Raising a lower bound with batches of operators: 6 electrons in 8 orbitals of vinyllithium with its C3–H6 bond stretched to 2.55 Å

Vinyllithium (C₂H₃Li, SMILES [Li]C=C, with its heavy atoms numbered from the left), with its C3–H6 bond stretched from 1.09 to 2.55 Å. Bond lengths in Å: Li–C2 1.88; C2–C3 1.33; C3–H5 1.09. We keep 6 electrons in 8 localized RHF/6-31G* orbitals, and freeze the other 12. Filled in the mean field: 1 = σ(C3–H5), 2 = σ(C3–H6), 3 = σ(Li–C2). Empty: 4 = sp(Li), 5 = p(Li), 6 = σ*(Li–C2), 7 = σ*(C2–C3–H6), 8 = σ*(C3–H5).

Let a_p and b_p remove an up and a down electron from orbital p, and E_pq = a_p†a_q + b_p†b_q. Then H = Σ h_pq E_pq + ½ Σ (pq|rs) (E_pq E_rs − δ_qr E_ps) is defined by these rounded integrals, with h_pq = h_qp and (pq|rs) = (qp|rs) = (rs|pq). Any others are set to zero. That can drop small repulsion integrals, apart from their mean field, which we add to h. With that and the rounding, this H is only a model of the active space. Energies are in millihartree.
h11 = −2483, h22 = −1576, h33 = −1942, h44 = −843, h55 = −944, h66 = −1037, h77 = −1713, h88 = −1551, h12 = −6, h13 = −26, h14 = 10, h16 = 37, h17 = 18, h18 = −154, h23 = 147, h26 = 31, h27 = −293, h28 = −61, h34 = 23, h36 = 160, h37 = 40, h46 = −101, h47 = 17, h48 = 21, h67 = −26, h68 = 51, h78 = −50
(11|11) = 693, (11|22) = 275, (11|33) = 268, (11|44) = 145, (11|55) = 173, (11|66) = 201, (11|77) = 393, (11|88) = 645, (22|22) = 406, (22|33) = 194, (22|44) = 101, (22|55) = 123, (22|66) = 157, (22|77) = 373, (22|88) = 272, (33|33) = 550, (33|44) = 176, (33|55) = 215, (33|66) = 309, (33|77) = 302, (33|88) = 264, (44|44) = 271, (44|55) = 203, (44|66) = 171, (44|77) = 123, (44|88) = 145, (55|55) = 213, (55|66) = 195, (55|77) = 155, (55|88) = 171, (66|66) = 232, (66|77) = 203, (66|88) = 198, (77|77) = 454, (77|88) = 385, (88|88) = 654
(12|12) = 17, (17|17) = 31, (18|18) = 156, (23|23) = 12, (26|26) = 8, (27|27) = 135, (28|28) = 18, (36|36) = 46, (37|37) = 56, (45|45) = 30, (46|46) = 8, (56|56) = 27, (67|67) = 15, (78|78) = 26
(11|12) = −26, (11|14) = −10, (11|16) = −37, (11|17) = −20, (11|18) = 14, (11|23) = −42, (11|27) = 120, (11|28) = 53, (11|36) = −16, (11|37) = −42, (11|46) = 13, (11|78) = −22, (22|12) = 20, (22|17) = 17, (22|18) = 38, (22|26) = −31, (22|27) = −49, (22|28) = −18, (22|36) = −21, (22|37) = −48, (22|67) = 32, (22|78) = 22, (33|17) = −17, (33|18) = 31, (33|27) = 68, (33|34) = −23, (33|36) = −86, (33|37) = 100, (33|46) = 22, (33|47) = −8, (33|67) = −50, (33|78) = −29, (44|27) = 20, (44|36) = 11, (44|37) = 14, (44|67) = −8, (55|26) = 8, (55|27) = 28, (55|37) = 17, (55|46) = 13, (55|67) = −10, (55|78) = −9, (66|17) = −9, (66|18) = 9, (66|27) = 30, (66|36) = −22, (66|37) = 39, (66|46) = 14, (66|67) = −20, (66|78) = −13, (77|12) = 16, (77|16) = −13, (77|17) = 9, (77|18) = 87, (77|23) = −28, (77|26) = −16, (77|27) = 53, (77|34) = −11, (77|36) = −41, (77|37) = −40, (77|46) = 9, (77|67) = 11, (88|12) = −27, (88|14) = −9, (88|16) = −34, (88|17) = −15, (88|18) = −19, (88|23) = −40, (88|27) = 113, (88|28) = 53, (88|36) = −17, (88|37) = −41, (88|46) = 13, (88|78) = −24
(12|17) = 20, (12|18) = 26, (12|78) = 13, (13|17) = −9, (17|37) = −9, (17|78) = 22, (18|23) = −12, (18|27) = 38, (18|28) = −16, (18|36) = −8, (18|37) = −17, (18|68) = −15, (23|27) = −32, (23|37) = 14, (26|27) = 25, (27|28) = 26, (27|67) = −22, (27|78) = −21, (35|56) = 9, (36|37) = −26, (36|67) = 15, (37|67) = −23, (45|56) = 17

E₀ is the lowest energy of this finite-basis H for 6 electrons with total spin 0. ⟨H⟩ is linear in the moments γ_pq = ⟨E_pq⟩ and Γ(pq|rs) = ⟨E_pq E_rs⟩ − δ_qr γ_ps, the spin-free one- and two-electron reduced density matrices (RDMs). As H is real, we can take the state to be real, with γ_pq = γ_qp and Γ(pq|rs) = Γ(rs|pq) = Γ(qp|sr). Minimizing ⟨H⟩ over all values of the moments that meet a chosen set of necessary conditions is a semidefinite program, and gives a lower bound (the variational 2-RDM method, or bootstrap).

Our operators are the excitations E_pq, the triplet excitations M_pq = √6 b_p†a_q, the singlet pairs S_pq = b_q a_p + b_p a_q, the triplet pairs T_pq = √6 a_q a_p, the hole pairs S† and T†, and c_p = √2 a_p and c†. The square roots only clear fractions. Averaging a state over all directions of its spin leaves γ and Γ unchanged, so we always do so, for trial states too. Then γ and Γ determine the averages of our operators' products.

The N-representability conditions that we impose are:
- Sum rules, two for the number of electrons and one for the total spin: Σ γ_pp = 6, Σ_r Γ(pq|rr) = 5γ_pq and Σ_r Γ(pr|rq) = −γ_pq.
- Box bounds: 0 ≤ γ_pp ≤ 2, 0 ≤ Γ(pp|qq) ≤ 4, and any other γ is within ±1 and Γ within ±2.
- ⟨A†A⟩ ≥ 0 for each single operator A above.
- The square O†O has ⟨O†O⟩ ≥ 0 for every real combination O of the operators in a chosen basis, so that their moment matrix ⟨A†B⟩ is positive semidefinite. It has a block for each type of operator, and the constant 1 counts as type E. Complete blocks give the P (S, T), Q (S†, T†) and G (E, M) conditions.

This H is small enough to diagonalize, so we do that first. To make a trial state, we take the main kets of the exact lowest state, and optimize and round their amplitudes. This trial state, which we don't normalize, gives an upper bound. In its kets, pq creates the singlet pair a_p†b_q† + a_q†b_p†, and pp creates a_p†b_p†.
ψ = 100|11 22 33⟩ − 29|11 33 77⟩ − 8|22 33 88⟩ + 7|11 27 33⟩ − 7|11 33 67⟩ − 7|11 33 78⟩ − 4|11 22 66⟩ − 4|11 22 77⟩ + 3|11 22 67⟩ + 3|33 77 88⟩ + 2|11 28 33⟩ − 2|11 33 66⟩ − 2|11 33 88⟩ + 2|11 66 77⟩ − 2|18 27 33⟩ + |11 22 36⟩ − |11 33 68⟩ − |11 34 77⟩ − |11 36 77⟩ − |12 33 88⟩ + |18 22 37⟩ + |18 33 77⟩ − |22 33 77⟩ − |27 33 88⟩ + |33 67 88⟩
Its energy is U ≈ −7532.943, and its correlation energy, counted from its first ket, is 70. The orbitals hold 1.98, 1.80, 1.99, 0.00, 0.00, 0.02, 0.18 and 0.03 electrons. By the gap we mean U minus the lower bound, and by a gain or loss a rise or fall of the lower bound. We also solve with complete blocks beforehand, and use that bound and E₀ to judge our progress and decide when to stop.

We start with these operators in the basis:
Complete blocks: S, T
The bound is then −8267.

For a large molecule, one solve for each operator is too slow, so here we add batches of up to 10. A candidate is an operator or small group that would give its block a negative eigenvalue at the minimizer, and its square is that of the lowest eigenvector. In each round we shortlist up to 80 candidates, by cheap estimates that use ψ. Choices are made before rounding, and ties or very near ties are broken arbitrarily. Gains, losses and computed bounds follow from the rounded gaps, so a very small gain or loss shows as zero. Moments, matrix entries, weights and other diagnostics are each rounded from unrounded values, so they can disagree in the last digits, or show as zero when small. Numbers are computed in floating point unless they are called proved. Proved bounds are rounded outwards, and the windows between them come from the printed numbers, as do percentages. By the minimizer we mean the optimal moments, taken near their analytic centre if they aren't unique.

If a square averages to −v at the minimizer, forcing it up to zero should raise the bound by about kv²/2, where k is its stiffness. A new operator often gains more than that, since it allows other squares too. One extra solve gives the stiffness of every square: 1/k = gᵀ(∇²Φ)⁻¹g, where g is the gradient of that average with respect to the independent moments, and Φ = −μ Σ log det is the interior-point solver's barrier, summed over the blocks and scalar inequalities, at the central path's point with μ = gap/200.

Candidates can overlap, if they push the minimizer the same way. With C_ij = g_iᵀ(∇²Φ)⁻¹g_j, the overlap of two is C_ij/√(C_ii C_jj), and a batch's joint estimate is the maximum of w·v − wᵀCw/2 over weights w ≥ 0. We fill batches in several ways: by violation per operator, by estimate per operator, by whatever adds most to the joint estimate per operator, and by estimate within each of the two most promising blocks, if that gives a full batch that is new. To offset the factors √6, we divide the violations in blocks M, T and T† by 3 before comparing them. We then solve again for each batch and keep the best. The gains of single candidates and pairs are shown only for comparison, and the pairs are mostly those with the lowest and highest overlaps.

The dual solution is a certificate: it writes ⟨H⟩ as the bound plus nonnegative terms, such as weighted squares. A term's slack is its value in ψ, so the slacks add up to the gap and show where the bound, or ψ, falls short. In a tight certificate, an operator's square can therefore have a large weight only if the operator nearly annihilates ψ. A certificate's split into squares isn't unique, so squares that we quote in different places can come from different splits.

Round 1. The gap is 734.
Terms with most slack, taking at most one from each block: the square of S12 + 0.83 S17 + 0.62 S18 − 0.41 S11 + … with weight 60 has 165; the square of T78 − 0.81 T17 − 0.7 T12 + 0.58 T28 + … with weight 26 has 99.
The off-diagonal moments that lower the minimizer's energy most, relative to ψ, are Γ(11|27) = −1.75 (0.17 in ψ; coefficient 240 in ⟨H⟩, counting every term with this moment), Γ(33|37) = −0.79 (0.00 in ψ; coefficient 200 in ⟨H⟩), Γ(11|37) = 1.34 (0.00 in ψ; coefficient −84 in ⟨H⟩) and γ36 = −0.21 (0.02 in ψ; coefficient 320 in ⟨H⟩).
The candidates in any of the batches:
add | lowest eigenvector of the enlarged matrix | eigenvalue −v | eigenvector's square in ψ | k | kv²/2 | gain
E11, E17, E33, E37 | 0.6 E17 − 0.6 E37 − 0.5 E33 + 0.4 E11 | −2.4 | 0.04 | 39 | 112 | 61
M12, M17 | 0.7 M12 − 0.7 M17 | −2.3 | 0.02 | 29 | 77 | 73
M12, M21 | 0.8 M12 − 0.6 M21 | −3.0 | 0.27 | 7.8 | 35 | 15
M12, M21, M32 | 0.7 M12 − 0.6 M21 + 0.4 M32 | −3.8 | 0.23 | 5.6 | 40 | 18
S11†, S22† | 0.7 S11† + 0.7 S22† | −2.2 | 0.20 | 19 | 46 | 16
S11†, S27† | 0.8 S11† + 0.6 S27† | −1.3 | 0.04 | 120 | 101 | 25
S33†, S37† | 0.8 S33† + 0.7 S37† | −1.5 | 0.01 | 72 | 81 | 53
T12†, T17† | 0.7 T17† + 0.7 T12† | −2.4 | 0.02 | 54 | 156 | 67
T23†, T37† | 0.7 T23† + 0.7 T37† | −2.2 | 0.01 | 37 | 90 | 54
Some pairs of them:
one | other | overlap | gain from both
M12, M21 | S11†, S22† | 0.93 | 16
M12, M21, M32 | S11†, S22† | 0.71 | 19
M12, M21, M32 | S33†, S37† | −0.19 | 84
S11†, S22† | T23†, T37† | 0.07 | 79
The batches:
filled by | candidates | sum of estimates | joint estimate | gain
most violated | S11†, S22†; S33†, S37†; E11, E17, E33, E37; M12, M21 | 274 | 185 | 110
highest estimates | T12†, T17†; S11†, S27†; T23†, T37†; S33†, S37†; M12, M17 | 505 | 301 | 225
best joint estimate | T12†, T17†; S11†, S27†; S33†, S37†; M12, M21, M32 | 378 | 324 | 210
We keep M12, M17, S11†, S27†, S33†, S37†, T12†, T17†, T23† and T37†. Since M12 puts an electron into the nearly full σ(C3–H5), it nearly annihilates ψ, and its square averages to only 0.038 there. The new certificate has M12 in the square of M12 − 0.68 M17, with weight 28, and its cross terms with M12 supply 77 of the coefficient 240 of Γ(11|27) in ⟨H⟩.

Round 2. The gap is 509.
Slack in each block or other part of the certificate, leaving out any that rounds to zero: single operators 7, M 1, S 390, S† 4, T 105, T† 2.
The candidates in any of the batches:
add | eigenvector | −v | in ψ | k | kv²/2 | gain
M11, M32 | 0.6 M32 + 0.6 M11 + 0.5 M12 + … | −3.4 | 0.03 | 7.8 | 45 | 38
M13 | 0.7 M13 + 0.7 M12 − 0.06 M17 | −2.3 | 0.04 | 9.2 | 24 | 28
M22 | 0.7 M12 − 0.6 M22 − 0.2 M17 | −2.3 | 0.04 | 18 | 48 | 41
M23 | 0.7 M12 − 0.7 M23 + 0.03 M17 | −2.1 | 0.31 | 6.6 | 15 | 9
M27 | 0.8 M12 + 0.5 M27 − 0.3 M17 | −0.50 | 0.16 | 69 | 9 | 8
M28 | 0.7 M12 + 0.7 M28 − 0.3 M17 | −0.32 | 0.034 | 150 | 8 | 8
M37 | 0.7 M12 − 0.6 M37 − 0.4 M17 | −0.63 | 0.025 | 21 | 4 | 5
M72 | 0.7 M17 − 0.6 M12 + 0.3 M72 | −0.67 | 0.67 | 60 | 13 | 17
M73 | 0.8 M17 − 0.5 M12 + 0.3 M73 | −0.52 | 0.66 | 37 | 5 | 9
M77 | 0.7 M77 − 0.5 M17 + 0.4 M12 | −0.56 | 0.063 | 30 | 5 | 9
S12† | 0.7 S12† + 0.5 S33† − 0.5 S11† + 0.1 S27† + … | −1.5 | 0.02 | 25 | 28 | 24
S13† | 0.7 S13† + 0.7 S33† − 0.2 S11† + 0.1 S27† + … | −1.6 | 0.01 | 27 | 35 | 27
S14† | 0.6 S14† − 0.6 S11† − 0.5 S33† − 0.1 S27† + … | −0.50 | 0.023 | 80 | 10 | 8
S16† | 0.7 S16† − 0.6 S11† − 0.5 S33† − 0.1 S27† + … | −0.74 | 0.023 | 99 | 27 | 20
S17† | 0.7 S17† − 0.6 S11† − 0.4 S33† − 0.2 S27† + … | −0.57 | 0.023 | 55 | 9 | 10
S22† | 0.7 S22† − 0.5 S33† + 0.4 S11† − 0.4 S27† + … | −1.4 | 0.15 | 25 | 25 | 38
S23† | 0.6 S33† + 0.6 S23† + 0.4 S37† − 0.3 S27† + … | −0.55 | 0.009 | 57 | 9 | 13
S28† | 0.7 S11† + 0.6 S28† + 0.3 S33† + 0.1 S27† + … | −0.50 | 0.084 | 60 | 8 | 7
S34† | 0.8 S33† − 0.6 S34† + 0.07 S27† + 0.06 S37† + … | −0.42 | 0.017 | 77 | 7 | 10
S36† | 0.7 S33† − 0.7 S36† + 0.08 S37† − 0.06 S11† + … | −0.73 | 0.011 | 88 | 23 | 32
T13† | 0.7 T13† + 0.6 T37† − 0.3 T17† + 0.03 T12† + … | −1.2 | 0.01 | 28 | 20 | 15
T27† | 0.7 T27† − 0.7 T12† − 0.2 T37† + 0.09 T23† + … | −1.3 | 0.03 | 30 | 25 | 21
T78† | 0.7 T12† + 0.6 T17† + 0.3 T23† − 0.2 T78† + … | −0.17 | 0.20 | 110 | 2 | 4
Some pairs of them:
one | other | overlap | gain from both
M13 | M23 | 0.57 | 36
M37 | M77 | −0.34 | 19
M72 | M77 | 0.58 | 19
T13† | T27† | 0.23 | 30
The batches:
filled by | candidates | sum of estimates | joint estimate | gain
most violated | S13†; S12†; S22†; M22; M13; S16†; S36†; M23; M11, M32 | 270 | 139 | 180
highest estimates | M22; S13†; S16†; S12†; S22†; T27†; M13; S36†; M11, M32 | 280 | 168 | 195
best joint estimate | M22; S36†; S13†; T27†; M13; S12†; T13†; S16†; T78†; M37 | 236 | 184 | 187
block M only | M22; M13; M11, M32; M23; M72; M27; M28; M73; M77 | 172 | 98 | 126
block S† only | S13†; S16†; S12†; S22†; S36†; S14†; S17†; S23†; S28†; S34† | 181 | 95 | 241
We keep S12†, S13†, S14†, S16†, S17†, S22†, S23†, S28†, S34† and S36†.

Round 3. The gap is 268.0.
Terms with most slack: the square of T78 + 0.52 T28 − 0.51 T38 + 0.51 T37 + … with weight 35 has 62; the square of S22 + 0.97 S77 + 0.59 S78 − 0.58 S28 + … with weight 26 has 50.
Off the diagonal, the energy is lowered most by Γ(27|33) = −0.76 (0.17 in ψ; coefficient 136 in ⟨H⟩), Γ(11|27) = −0.31 (0.17 in ψ; coefficient 240 in ⟨H⟩), γ18 = 0.26 (−0.01 in ψ; coefficient −308 in ⟨H⟩) and Γ(33|37) = −0.26 (0.00 in ψ; coefficient 200 in ⟨H⟩).
The candidates in any of the batches:
add | eigenvector | −v | in ψ | k | kv²/2 | gain
E17, E22, E33 | 0.7 E17 − 0.5 E33 + 0.5 E22 | −1.1 | 0.11 | 74 | 45 | 31.4
E17, E22, E33, E71 | 0.6 E17 − 0.5 E33 + 0.5 E22 + 0.4 E71 | −1.4 | 0.34 | 40 | 39 | 33.3
M32, M37 | 0.7 M32 − 0.6 M37 − 0.3 M17 + 0.2 M12 | −1.2 | 0.02 | 18 | 13 | 13.7
S18† | 0.7 S18† + 0.5 S11† + 0.3 S12† + 0.2 S17† + … | −0.48 | 0.008 | 150 | 17 | 25.3
S24† | 0.5 S11† − 0.5 S24† + 0.5 S14† − 0.4 S12† + … | −0.28 | 0.079 | 35 | 1.4 | 2.2
S26† | 0.4 S12† + 0.4 S26† + 0.4 S27† − 0.4 S13† + … | −0.16 | 0.035 | 89 | 1.1 | 5.1
S47† | 0.5 S11† − 0.5 S14† − 0.4 S33† − 0.3 S47† + … | −0.12 | 0.17 | 73 | 0.5 | 1.0
S48† | 0.9 S11† − 0.2 S48† − 0.2 S12† + 0.1 S34† + … | −0.076 | 0.14 | 170 | 0.5 | 1.2
S67† | 0.5 S11† + 0.4 S33† + 0.4 S37† − 0.3 S67† + … | −0.10 | 0.094 | 220 | 1.1 | 2.5
S68† | 0.7 S11† − 0.4 S12† + 0.3 S13† − 0.2 S68† + … | −0.087 | 0.12 | 220 | 0.8 | 2.2
S77† | 0.6 S17† + 0.4 S77† + 0.4 S33† + 0.3 S11† + … | −0.53 | 0.40 | 82 | 12 | 17.0
S78† | 0.6 S17† + 0.5 S11† + 0.3 S78† + 0.3 S12† + … | −0.20 | 0.20 | 330 | 6.6 | 11.7
S88† | 0.9 S11† + 0.3 S88† + 0.2 S17† + 0.2 S28† + … | −0.25 | 0.14 | 340 | 11 | 16.1
T13† | 0.7 T13† − 0.5 T17† + 0.3 T23† + 0.3 T37† + … | −0.93 | 0.013 | 29 | 13 | 10.8
T14† | 0.7 T14† + 0.6 T17† + 0.4 T23† − 0.09 T12† + … | −0.89 | 0.037 | 11 | 4.4 | 5.8
T16† | 0.8 T17† + 0.6 T16† − 0.2 T23† − 0.06 T12† + … | −0.34 | 0.039 | 30 | 1.7 | 2.6
T18† | 0.7 T18† + 0.5 T12† + 0.4 T17† + 0.06 T37† + … | −0.62 | 0.009 | 54 | 10 | 11.9
T24† | 0.7 T23† + 0.6 T24† − 0.3 T12† + 0.3 T17† + … | −0.32 | 0.18 | 9.2 | 0.5 | 0.5
T27† | 0.8 T12† − 0.6 T27† + 0.2 T37† + 0.1 T23† + … | −1.2 | 0.02 | 32 | 23 | 18.3
T28† | 0.7 T12† + 0.5 T23† − 0.4 T28† + 0.3 T17† + … | −0.35 | 0.10 | 33 | 2.0 | 3.3
T34† | 0.9 T34† − 0.3 T17† − 0.3 T23† − 0.3 T37† + … | −0.41 | 0.028 | 23 | 1.9 | 2.8
T38† | 0.8 T12† + 0.5 T38† + 0.3 T17† + 0.3 T37† + … | −0.38 | 0.018 | 14 | 1.0 | 2.8
T78† | 0.8 T17† + 0.5 T12† − 0.2 T78† + 0.08 T23† + … | −0.23 | 0.31 | 170 | 4.5 | 7.2
Some pairs of them:
one | other | overlap | gain from both
E17, E22, E33 | T27† | 0.46 | 32.6
E17, E22, E33, E71 | T27† | 0.48 | 34.2
M32, M37 | S18† | −0.25 | 45.2
S47† | S48† | 0.13 | 1.8
The batches:
filled by | candidates | sum of estimates | joint estimate | gain
most violated | S77†; S18†; T27†; E17, E22, E33, E71; T13†; T14†; S24† | 109.8 | 75 | 91.1
highest estimates | T27†; S18†; E17, E22, E33; T13†; S77†; S88†; T18†; S78† | 137.6 | 83 | 116.1
best joint estimate | T27†; S18†; T13†; S88†; M32, M37; E17, E22, E33; T14† | 126.4 | 98 | 105.0
block T† only | T27†; T13†; T18†; T78†; T14†; T28†; T34†; T16†; T38†; T24† | 62.0 | 52 | 83.3
block S† only | S18†; S77†; S88†; S78†; S24†; S26†; S67†; S68†; S48†; S47† | 52.0 | 43 | 91.8
We keep E17, E22, E33, S18†, S77†, S78†, S88†, T13†, T18† and T27†. To see why E22 and E33 go together, note that E22|11 22 33⟩ = E33|11 22 33⟩. So this ket of ψ is annihilated by E22 − E33. Its square averages to 0.40 in ψ, against 3.6 for E22 alone. The new certificate has E33 in the square of E17 + 0.96 E22 − 0.74 E33, with weight 22, and its cross terms with E33 supply −33 of the coefficient −34 of Γ(17|33) in ⟨H⟩.

Round 4. The gap is 151.9.
Slack by part: E 9, M 1, S 65, S† 14, T 61, T† 2.
The candidates in any of the batches:
add | eigenvector | −v | in ψ | k | kv²/2 | gain
E11, E44, E74 | 0.5 E33 − 0.5 E11 + 0.4 E44 − 0.4 E74 + … | −0.51 | 0.059 | 94 | 12 | 11.7
E14 | 0.8 E14 − 0.6 E17 − 0.1 E22 + 0.06 E33 | −0.25 | 0.010 | 67 | 2.1 | 1.5
E18, E27, E44, E72 | 0.5 E18 + 0.4 E27 − 0.4 E44 + 0.4 E72 + … | −1.0 | 0.28 | 70 | 35 | 33.3
E18, E27, E72 | 0.5 E18 + 0.5 E33 − 0.4 E22 + 0.4 E27 + … | −0.75 | 0.19 | 58 | 16 | 22.7
E27 | 0.5 E22 + 0.5 E17 − 0.5 E33 − 0.5 E27 | −0.22 | 0.12 | 340 | 8.2 | 8.7
E37, E77 | 0.5 E37 + 0.5 E33 − 0.5 E22 − 0.4 E77 + … | −0.51 | 0.019 | 180 | 23 | 22.6
E67 | 0.6 E17 + 0.6 E22 − 0.5 E33 + 0.4 E67 | −0.10 | 0.12 | 470 | 2.4 | 3.7
E72 | 0.6 E22 + 0.5 E17 − 0.5 E33 − 0.4 E72 | −0.18 | 0.38 | 520 | 8.4 | 6.8
E73 | 0.6 E22 + 0.6 E17 − 0.5 E33 − 0.3 E73 | −0.091 | 0.28 | 820 | 3.4 | 3.9
E78 | 0.6 E78 + 0.5 E22 − 0.4 E33 + 0.4 E17 | −0.17 | 0.080 | 260 | 3.8 | 6.5
M14, M24, M84 | 0.8 M14 + 0.4 M24 + 0.4 M84 − 0.3 M17 + … | −0.93 | 0.003 | 12 | 5.2 | 5.6
M22 | 0.9 M12 − 0.3 M17 − 0.3 M22 | −0.16 | 0.036 | 79 | 1.0 | 1.4
M32, M37, M77 | 0.7 M37 − 0.6 M32 + 0.3 M77 + 0.1 M17 + … | −0.94 | 0.028 | 24 | 11 | 9.1
M34 | 0.7 M12 − 0.5 M34 − 0.5 M17 | −0.49 | 0.022 | 7.4 | 0.9 | 1.2
M44 | 0.9 M12 + 0.3 M44 − 0.2 M17 | −0.20 | 0.032 | 50 | 1.0 | 1.7
M74 | 0.8 M12 − 0.5 M17 − 0.4 M74 | −0.18 | 0.025 | 28 | 0.5 | 0.9
S24† | 0.5 S33† + 0.5 S14† − 0.4 S24† + 0.4 S11† + … | −0.20 | 0.051 | 38 | 0.8 | 1.3
S26† | 0.5 S22† − 0.5 S27† − 0.4 S26† + 0.2 S11† + … | −0.14 | 0.033 | 180 | 1.8 | 4.6
S38† | 0.6 S38† − 0.5 S33† + 0.4 S13† − 0.2 S17† + … | −0.29 | 0.042 | 79 | 3.3 | 4.6
S67† | 0.7 S33† + 0.5 S37† − 0.3 S22† − 0.3 S67† + … | −0.15 | 0.10 | 280 | 3.2 | 5.1
T14† | 0.7 T14† + 0.6 T17† + 0.3 T13† − 0.3 T12† + … | −0.81 | 0.035 | 12 | 3.9 | 6.0
T34† | 0.8 T34† − 0.5 T37† + 0.2 T27† − 0.2 T23† + … | −0.66 | 0.026 | 24 | 5.2 | 5.4
Some pairs of them:
one | other | overlap | gain from both
E11, E44, E74 | S24† | 0.01 | 13.0
E27 | E72 | 0.72 | 14.2
E72 | M32, M37, M77 | 0.56 | 11.3
S26† | T34† | −0.19 | 12.7
The batches:
filled by | candidates | sum of estimates | joint estimate | gain
most violated | S38†; T14†; E37, E77; E18, E27, E72; E14; T34†; S24† | 54.3 | 55 | 53.4
highest estimates | E37, E77; E72; E27; T34†; E11, E44, E74; T14†; E78 | 64.5 | 49 | 52.6
best joint estimate | E37, E77; E18, E27, E44, E72; E78; S67†; T34†; S26† | 72.0 | 78 | 73.0
block E only | E37, E77; E72; E27; E11, E44, E74; E78; E73; E67 | 61.2 | 48 | 55.3
block M only | M32, M37, M77; M14, M24, M84; M22; M44; M34; M74 | 19.6 | 16 | 19.9
We keep E18, E27, E37, E44, E72, E77, E78, S26†, S67† and T34†. Note that E27|11 33 77⟩ = E72|11 22 33⟩. These kets have amplitudes −29 and 100 in ψ, so they cancel in E27 + 0.29 E72. Its square averages to 0.041 in ψ, against 0.19 for E27 alone. The new certificate has E72 in the square of E18 + 0.9 E27 − 0.62 E44 + 0.49 E72 + …, with weight 27, and its cross terms with E72 supply 24 of the coefficient 135 of Γ(27|27) in ⟨H⟩.

Round 5. The gap is 78.9.
Slack by part: single operators 1, E 6, S 27, S† 11, T 32, T† 2.
Terms with most slack: the square of T78 + 0.52 T28 − 0.39 T38 − 0.19 T17 + … with weight 62 has 21; the square of S66 + 0.65 S77 − 0.55 S67 − 0.45 S36 + … with weight 31 has 10; the square of E18 + 0.83 E27 − 0.67 E44 + 0.46 E72 + … with weight 30 has 5.
The candidates in any of the batches:
add | eigenvector | −v | in ψ | k | kv²/2 | gain
1 | 0.5 E18 + 0.4 E77 − 0.2 E37 − 0.6 + … | −0.027 | 0.025 | 1900 | 0.7 | 1.3
E11 | 0.7 E11 − 0.5 E33 + 0.4 E27 − 0.2 E22 + … | −0.11 | 0.029 | 180 | 1.1 | 2.7
E16 | 0.7 E16 − 0.4 E17 − 0.4 E77 − 0.3 E27 + … | −0.12 | 0.022 | 130 | 0.9 | 1.2
E23 | 0.8 E18 − 0.5 E23 − 0.2 E44 + 0.2 E72 + … | −0.15 | 0.095 | 23 | 0.3 | 1.0
E32 | 0.7 E18 − 0.7 E32 + 0.1 E72 − 0.07 E44 + … | −0.67 | 0.024 | 19 | 4.3 | 7.5
E36 | 0.7 E36 − 0.3 E77 − 0.3 E27 − 0.2 E18 + … | −0.14 | 0.019 | 120 | 1.2 | 1.7
E55 | 0.6 E55 − 0.6 E18 − 0.3 E77 − 0.3 E27 + … | −0.10 | 0.031 | 170 | 0.9 | 1.8
E63 | 0.9 E18 + 0.3 E77 − 0.2 E63 + 0.2 E72 + … | −0.12 | 0.17 | 120 | 0.9 | 2.6
E66 | 0.5 E66 − 0.4 E77 + 0.4 E37 − 0.4 E18 + … | −0.072 | 0.033 | 190 | 0.5 | 2.7
E67 | 0.6 E17 + 0.5 E67 + 0.4 E37 + 0.2 E18 + … | −0.083 | 0.051 | 120 | 0.4 | 1.0
E81 | 0.6 E18 + 0.5 E27 − 0.4 E37 + 0.2 E81 + … | −0.11 | 0.086 | 190 | 1.1 | 5.9
M28, M31 | 0.7 M31 + 0.7 M28 + … | −1.0 | 0.03 | 8.7 | 4.4 | 5.7
S38† | 0.7 S38† − 0.6 S12† − 0.2 S33† + 0.2 S23† + … | −0.37 | 0.013 | 54 | 3.7 | 4.8
S66† | 0.9 S33† + 0.2 S22† + 0.2 S16† + 0.2 S66† + … | −0.14 | 0.10 | 270 | 2.6 | 5.1
T38† | 0.7 T38† + 0.7 T12† + 0.2 T18† − 0.06 T13† + … | −0.86 | 0.019 | 6.0 | 2.2 | 5.1
T78† | 0.7 T17† + 0.5 T12† − 0.4 T13† − 0.1 T78† + … | −0.089 | 0.10 | 330 | 1.3 | 3.7
Some pairs of them:
one | other | overlap | gain from both
E23 | T78† | −0.42 | 5.6
E32 | M28, M31 | 0.84 | 7.8
E32 | T38† | 0.88 | 8.7
E36 | E63 | 0.05 | 5.5
The batches:
filled by | candidates | sum of estimates | joint estimate | gain
most violated | E32; S38†; T38†; M28, M31; E23; S66†; E36; E16; E63 | 20.5 | 13 | 24.8
highest estimates | E32; S38†; S66†; M28, M31; T38†; T78†; E36; E81; E11 | 21.9 | 15 | 37.9
best joint estimate | E32; S66†; E55; E36; E66; S38†; T78†; E23; E11; E81 | 17.0 | 21 | 48.5
block E only | E32; E36; E81; E11; E16; E55; E63; 1; E66; E67 | 12.0 | 15 | 49.1
We keep the constant, E11, E16, E32, E36, E55, E63, E66, E67 and E81.

Round 6. The gap is 29.78.
Slack by part: single operators 0.4, E 9.8, S 8.5, S† 5.2, T 4.6, T† 1.3.
Terms with most slack: the square of E18 − 0.83 E44 − 0.75 E66 + 1.27 + … with weight 95 has 6; the square of S77 + 0.53 S66 − 0.36 S67 + 0.35 S22 + … with weight 34 has 3.4; the square of S33† + 0.72 S37† + 0.52 S11† − 0.44 S36† + … with weight 52 has 2.4.
Off the diagonal, the energy is lowered most by Γ(18|18) = −0.23 (−0.16 in ψ; coefficient 156 in ⟨H⟩), Γ(36|36) = −0.26 (−0.08 in ψ; coefficient 46 in ⟨H⟩), γ23 = −0.024 (0.001 in ψ; coefficient 294 in ⟨H⟩) and Γ(37|37) = −0.20 (−0.07 in ψ; coefficient 56 in ⟨H⟩).
The candidates in any of the batches:
add | eigenvector | −v | in ψ | k | kv²/2 | gain
E12 | 0.8 E12 + 0.5 E32 + 0.2 E36 + 0.2 E16 + … | −0.053 | 0.031 | 29 | 0.04 | 0.68
E13 | 0.8 E13 + 0.3 E33 − 0.3 E22 − 0.3 E77 + … | −0.040 | 0.016 | 200 | 0.16 | 0.89
E21 | 0.8 E36 − 0.5 E21 − 0.2 E78 − 0.1 E32 + … | −0.12 | 0.055 | 26 | 0.19 | 0.62
E21, E38 | 0.7 E38 + 0.6 E21 − 0.4 E36 + 0.1 E78 + … | −0.23 | 0.064 | 38 | 1.0 | 2.29
E23 | 0.6 E18 − 0.6 E23 − 0.5 E16 + 0.1 E32 + … | −0.22 | 0.066 | 34 | 0.82 | 1.74
E28 | 0.7 E28 + 0.4 E32 + 0.3 E37 + 0.2 E11 + … | −0.028 | 0.026 | 340 | 0.13 | 0.90
E34 | 0.7 E34 + 0.4 E37 − 0.3 E32 − 0.3 E27 + … | −0.056 | 0.022 | 95 | 0.15 | 0.63
E38 | 0.7 E38 − 0.3 E27 − 0.3 E33 + 0.2 E22 + … | −0.060 | 0.012 | 150 | 0.27 | 0.66
E47 | 0.8 E37 + 0.3 E47 + 0.3 E11 − 0.2 E22 + … | −0.029 | 0.035 | 380 | 0.16 | 0.63
E48 | 0.7 E37 + 0.5 E48 + 0.3 E44 − 0.2 E77 + … | −0.014 | 0.016 | 1100 | 0.11 | 0.43
E73 | 0.6 E37 − 0.6 E18 − 0.3 E36 + 0.2 E73 + … | −0.043 | 0.031 | 790 | 0.73 | 3.30
E82 | 0.6 E17 − 0.5 E27 − 0.4 E16 − 0.1 E82 + … | −0.017 | 0.012 | 920 | 0.13 | 0.72
S24† | 0.6 S23† − 0.4 S33† + 0.4 S24† − 0.3 S16† + … | −0.043 | 0.037 | 27 | 0.02 | 0.25
S38† | 0.7 S38† − 0.5 S13† − 0.5 S33† + 0.1 S18† + … | −0.10 | 0.009 | 91 | 0.46 | 0.77
S66† | 0.9 S33† + 0.3 S22† + 0.2 S77† + 0.1 S66† + … | −0.061 | 0.042 | 780 | 1.5 | 3.11
T26† | 0.8 T13† − 0.4 T26† + 0.2 T12† + 0.2 T17† + … | −0.15 | 0.10 | 7.5 | 0.08 | 0.35
T28† | 0.8 T13† + 0.5 T28† + 0.2 T17† + 0.2 T27† + … | −0.23 | 0.10 | 24 | 0.63 | 1.32
T38† | 0.5 T38† + 0.5 T18† − 0.4 T37† − 0.3 T13† + … | −0.060 | 0.013 | 92 | 0.17 | 0.58
Some pairs of them:
one | other | overlap | gain from both
E21 | T26† | 0.90 | 0.85
E23 | T26† | 0.82 | 1.96
E28 | E38 | 0.09 | 1.79
E73 | T28† | −0.20 | 5.48
The batches:
filled by | candidates | sum of estimates | joint estimate | gain
most violated | E23; E21; S38†; T28†; S66†; E38; E34; E12; T26†; E73 | 4.87 | 4.1 | 12.69
highest estimates | S66†; E23; E73; T28†; E21, E38; S38†; T38†; E47; E13 | 5.63 | 4.0 | 12.62
best joint estimate | S66†; E23; E73; T28†; S38†; E34; E13; E38; E82; S24† | 4.87 | 4.3 | 13.19
block E only | E23; E73; E21, E38; E47; E13; E34; E82; E28; E48 | 3.39 | 2.4 | 12.02
We keep E13, E23, E34, E38, E73, E82, S24†, S38†, S66† and T28†.

Round 7. The gap is 16.59.
Slack by part: E 5.9, S 4.4, S† 3.6, T 2.0, T† 0.7.
The candidates in any of the batches:
add | eigenvector | −v | in ψ | k | kv²/2 | gain
E12 | 0.7 E12 − 0.6 E36 − 0.4 E34 + 0.1 E77 + … | −0.085 | 0.016 | 2.0 | 0.01 | 0.32
E14 | 0.7 E14 + 0.4 E32 + 0.3 E13 + 0.2 E34 + … | −0.017 | 0.0073 | 130 | 0.02 | 0.12
E21 | 0.7 E78 + 0.3 E37 + 0.3 E32 + 0.2 E21 + … | −0.012 | 0.019 | 680 | 0.05 | 0.29
E24 | 0.6 E24 + 0.6 E13 + 0.2 E18 + 0.2 E38 + … | −0.051 | 0.014 | 2.4 | <0.01 | 0.13
E26 | 0.7 E13 + 0.7 E26 + 0.1 E18 + 0.08 E38 + … | −0.073 | 0.010 | 5.1 | 0.01 | 0.18
E28 | 0.7 E28 − 0.4 E38 − 0.3 E18 − 0.3 E78 + … | −0.026 | 0.0081 | 900 | 0.30 | 1.12
E31 | 0.7 E31 + 0.4 E37 − 0.3 E13 + 0.2 E32 + … | −0.013 | 0.0091 | 690 | 0.06 | 0.32
E46 | 0.8 E37 + 0.5 E46 − 0.2 E13 + 0.2 E33 + … | −0.010 | 0.0069 | 1300 | 0.07 | 0.36
E47 | 0.9 E37 + 0.3 E47 + 0.2 E44 − 0.1 E36 + … | −0.022 | 0.020 | 460 | 0.11 | 0.38
E48 | 0.7 E37 + 0.4 E48 + 0.4 E44 − 0.2 E36 + … | −0.0074 | 0.0080 | 1500 | 0.04 | 0.26
E61 | 0.8 E18 − 0.4 E38 − 0.2 E36 − 0.02 E61 + … | −0.00077 | 0.0063 | 9400 | <0.01 | 0.05
E62 | 0.6 E27 − 0.5 E17 − 0.3 E37 + 0.09 E62 + … | −0.011 | 0.012 | 1500 | 0.09 | 0.55
E71 | 0.6 E38 + 0.5 E17 − 0.4 E37 + 0.06 E71 + … | −0.0065 | 0.013 | 3300 | 0.07 | 0.50
E74 | 0.7 E74 − 0.4 E18 − 0.3 E38 + 0.3 E34 + … | −0.017 | 0.0062 | 330 | 0.05 | 0.19
E76 | 0.6 E76 − 0.5 E18 + 0.3 E44 − 0.3 E77 + … | −0.010 | 0.0090 | 1200 | 0.06 | 0.13
E84 | 0.5 E84 − 0.5 E32 + 0.4 E37 − 0.4 E36 + … | −0.014 | 0.0055 | 380 | 0.04 | 0.11
M36 | 0.8 M12 − 0.7 M36 − 0.04 M17 | −0.052 | 0.028 | 4.5 | 0.01 | 0.00
T14† | 0.7 T23† − 0.6 T14† + 0.4 T18† − 0.1 T37† + … | −0.053 | 0.021 | 0.56 | <0.01 | 0.13
T16† | 0.7 T23† − 0.7 T16† + 0.1 T18† + 0.07 T34† + … | −0.11 | 0.024 | 1.2 | 0.01 | 0.05
Some pairs of them:
one | other | overlap | gain from both
E12 | T14† | 0.91 | 0.46
E24 | T14† | 1.00 | 0.21
E26 | T16† | 1.00 | 0.23
E28 | E61 | −0.24 | 1.17
The batches:
filled by | candidates | sum of estimates | joint estimate | gain
most violated | E12; E26; E24; T16†; E28; E47; T14†; M36; E14; E74 | 0.52 | 0.46 | 2.43
highest estimates | E28; E47; E62; E46; E71; E76; E31; E21; E74; E48 | 0.90 | 0.71 | 3.77
best joint estimate | E28; E47; E62; E71; E21; E76; E14; E31; E61; E84 | 0.80 | 0.78 | 3.77
We keep E21, E28, E31, E46, E47, E48, E62, E71, E74 and E76.

Round 8. The gap is 12.82.
Off the diagonal, the energy is lowered most by Γ(18|18) = −0.20 (−0.16 in ψ; coefficient 156 in ⟨H⟩), γ23 = −0.017 (0.001 in ψ; coefficient 294 in ⟨H⟩), Γ(33|36) = 0.041 (0.023 in ψ; coefficient −172 in ⟨H⟩) and Γ(37|37) = −0.13 (−0.07 in ψ; coefficient 56 in ⟨H⟩).
The candidates in any of the batches:
add | eigenvector | −v | in ψ | k | kv²/2 | gain
E12 | 0.7 E12 + 0.7 E34 + 0.2 E36 − 0.05 E77 + … | −0.13 | 0.011 | 2.3 | 0.02 | 0.37
E14 | 0.7 E14 + 0.3 E13 + 0.3 E32 − 0.2 E27 + … | −0.017 | 0.0062 | 140 | 0.02 | 0.15
E24 | 0.7 E13 − 0.7 E24 + 0.06 E34 + 0.05 E16 + … | −0.12 | 0.010 | 2.3 | 0.02 | 0.16
E26 | 0.7 E26 − 0.6 E13 − 0.2 E78 + 0.1 E76 + … | −0.032 | 0.010 | 46 | 0.02 | 0.24
E41 | 0.5 E31 − 0.5 E18 − 0.5 E38 + 0.04 E41 + … | −0.0033 | 0.011 | 2500 | 0.01 | 0.07
E42 | 0.9 E31 − 0.2 E78 − 0.1 E18 − 0.07 E42 + … | −0.0087 | 0.022 | 120 | <0.01 | 0.02
E43 | 0.7 E36 − 0.4 E37 + 0.3 E18 + 0.05 E43 + … | −0.0037 | 0.014 | 4600 | 0.03 | 0.16
E64 | 0.4 E64 + 0.4 E44 + 0.3 E32 + 0.3 E37 + … | −0.0036 | 0.0087 | 1700 | 0.01 | 0.05
E68 | 0.6 E68 + 0.5 E28 + 0.3 E16 − 0.2 E31 + … | −0.0074 | 0.010 | 1100 | 0.03 | 0.10
E84 | 0.4 E34 + 0.4 E32 + 0.3 E44 − 0.3 E84 + … | −0.0028 | 0.0072 | 2200 | 0.01 | 0.08
E86 | 0.5 E32 − 0.5 E86 − 0.3 E22 + 0.3 E36 + … | −0.0041 | 0.0092 | 1800 | 0.02 | 0.05
E87 | 0.6 E34 + 0.4 E17 − 0.4 E27 + 0.2 E87 + … | −0.0051 | 0.012 | 1400 | 0.02 | 0.18
M13, M24 | 0.7 M24 − 0.7 M13 − 0.04 M12 + … | −0.12 | 0.024 | 2.2 | 0.02 | 0.01
M34 | 0.7 M12 + 0.7 M34 − 0.04 M17 | −0.11 | 0.020 | 2.2 | 0.01 | 0.01
S46† | 0.9 S33† + 0.2 S34† + 0.2 S13† + 0.06 S46† + … | −0.0067 | 0.018 | 1100 | 0.02 | 0.09
S48† | 0.9 S11† − 0.2 S38† + 0.2 S13† − 0.05 S48† + … | −0.0041 | 0.010 | 1600 | 0.01 | 0.04
S68† | 0.6 S33† + 0.4 S11† + 0.3 S27† − 0.04 S68† + … | −0.0030 | 0.0081 | 4000 | 0.02 | 0.10
T14† | 0.7 T14† + 0.7 T23† − 0.06 T18† − 0.05 T12† + … | −0.22 | 0.025 | 0.55 | 0.01 | 0.11
T16† | 0.7 T16† + 0.6 T23† − 0.3 T18† − 0.08 T37† + … | −0.030 | 0.026 | 10 | <0.01 | 0.11
T26† | 0.8 T37† − 0.4 T27† + 0.3 T18† − 0.09 T26† + … | −0.0027 | 0.012 | 690 | <0.01 | 0.02
T36† | 0.6 T37† − 0.6 T36† − 0.4 T34† − 0.2 T27† + … | −0.012 | 0.0090 | 280 | 0.02 | 0.09
T38† | T18† + 0.2 T38† + 0.09 T17† − 0.08 T37† + … | −0.0024 | 0.0028 | 3500 | 0.01 | 0.09
T47† | 0.9 T37† − 0.4 T27† − 0.2 T17† + 0.004 T47† + … | −0.000082 | 0.017 | 680 | <0.01 | 0.00
T48† | 0.8 T18† + 0.6 T37† − 0.2 T27† + 0.004 T48† + … | −0.000087 | 0.0069 | 2300 | <0.01 | 0.00
T67† | 0.9 T37† − 0.4 T27† − 0.2 T17† + 0.015 T67† + … | −0.0012 | 0.016 | 690 | <0.01 | 0.01
T68† | 0.9 T18† − 0.3 T37† + 0.3 T17† + 0.004 T68† + … | −0.000086 | 0.0044 | 7500 | <0.01 | 0.00
T78† | 0.9 T18† − 0.3 T37† + 0.3 T17† + 0.01 T78† + … | −0.00044 | 0.0055 | 6000 | <0.01 | 0.02
Some pairs of them:
one | other | overlap | gain from both
E12 | T14† | 1.00 | 0.46
E24 | T14† | 1.00 | 0.25
E42 | E68 | 0.01 | 0.11
T38† | T47† | −0.21 | 0.09
The batches:
filled by | candidates | sum of estimates | joint estimate | gain
most violated | E12; E24; T14†; M34; E26; M13, M24; E14; T16†; E42 | 0.12 | 0.06 | 0.98
highest estimates | E43; E68; S46†; E26; T36†; E14; E12; S68†; E87; E24 | 0.22 | 0.13 | 1.30
best joint estimate | E43; E68; E26; E14; S68†; E87; T38†; E64; E84; S48† | 0.18 | 0.15 | 1.15
block E only | E43; E68; E26; E14; E12; E87; E24; E86; E41; E64 | 0.20 | 0.12 | 1.50
block T† only | T36†; T14†; T38†; T16†; T26†; T78†; T67†; T68†; T48†; T47† | 0.04 | 0.05 | 0.51
We keep E12, E14, E24, E26, E41, E43, E64, E68, E86 and E87.

With 80 operators added, the bound is −7544.26 and the gap is 11.32. We stop here to keep the program small.

To judge what completing one block would gain, we can add up kv²/2 over the negative eigenvectors that it would have at the last minimizer:
block | lowest eigenvalue | Σ kv²/2 | gain
E | −0.0026 | 0.01 | 0.12
M | −0.061 | 1.1 | 3.28
S† | −0.0019 | 0.02 | 0.11
T† | −0.0078 | 0.05 | 0.28
Completing every block, which gives all of P, Q and G, would leave a gap of 7.88. Adding the T1 and T2 conditions as well, ⟨O†O + OO†⟩ ≥ 0 for every cubic O, would leave 2.258.

Call an orbital full if it holds over 1.5 electrons in ψ, empty if under 0.5, and otherwise half-full. This is what the bound loses when a whole class of operators is taken out of the basis, leaving aside the constant and any linear operators:
block | takes electrons from | puts them into | operators | loss
E | full | full | 9 | 33.5
E | empty | full | 12 | 65.6
E | full | empty | 9 | 49.1
E | empty | empty | 15 | 47.4
M | full | full | 1 | 0.00
M | empty | full | 1 | 0.00
S | full, full | – | 6 | 4.57
S | empty, full | – | 15 | 38.5
S | empty, empty | – | 15 | 224.6
S† | – | full, full | 6 | 11.24
S† | – | empty, full | 12 | 7.57
S† | – | empty, empty | 5 | 10.13
T | full, full | – | 3 | 0.21
T | empty, full | – | 15 | 5.21
T | empty, empty | – | 10 | 0.67
T† | – | full, full | 3 | 0.09
T† | – | empty, full | 6 | 0.28

The sum-of-squares certificate for the conditions that we chose, rounded to rational numbers and verified in exact arithmetic, proves E₀ ≥ −7544.27. These are some of its main squares:
weight | operator | slack
410 | E18 + 0.14 E77 + 0.11 E81 − 0.26 + … | 1.1
159 | T18 − 0.24 T17 − 0.18 T28 − 0.14 T78 + … | 0.3
117 | E66 + 0.94 E44 + 0.9 E33 − 2.72 + … | 1.1
50 | E27 − 0.6 E22 − 0.36 E78 + 0.52 + … | 0.5
48 | S27† − 0.82 S22† − 0.28 S23† + 0.24 S26† + … | 0.1
32 | S77 + 0.31 S22 − 0.16 S36 + 0.15 S66 + … | 0.6
Note that E18|22 33 88⟩ = E81|11 22 33⟩. These kets have amplitudes −8 and 100 in ψ, so they cancel in E18 + 0.08 E81. Its square averages to 0.0044 in ψ, against 0.018 for E18 alone.

With the trial state, we have proved −7544.27 ≤ E₀ ≤ −7532.94, a window of 11.33, or 16% of ψ's correlation energy. Our earlier diagonalization gave E₀ ≈ −7535.12, so the lower bound is off by 9.15 and the upper by 2.18.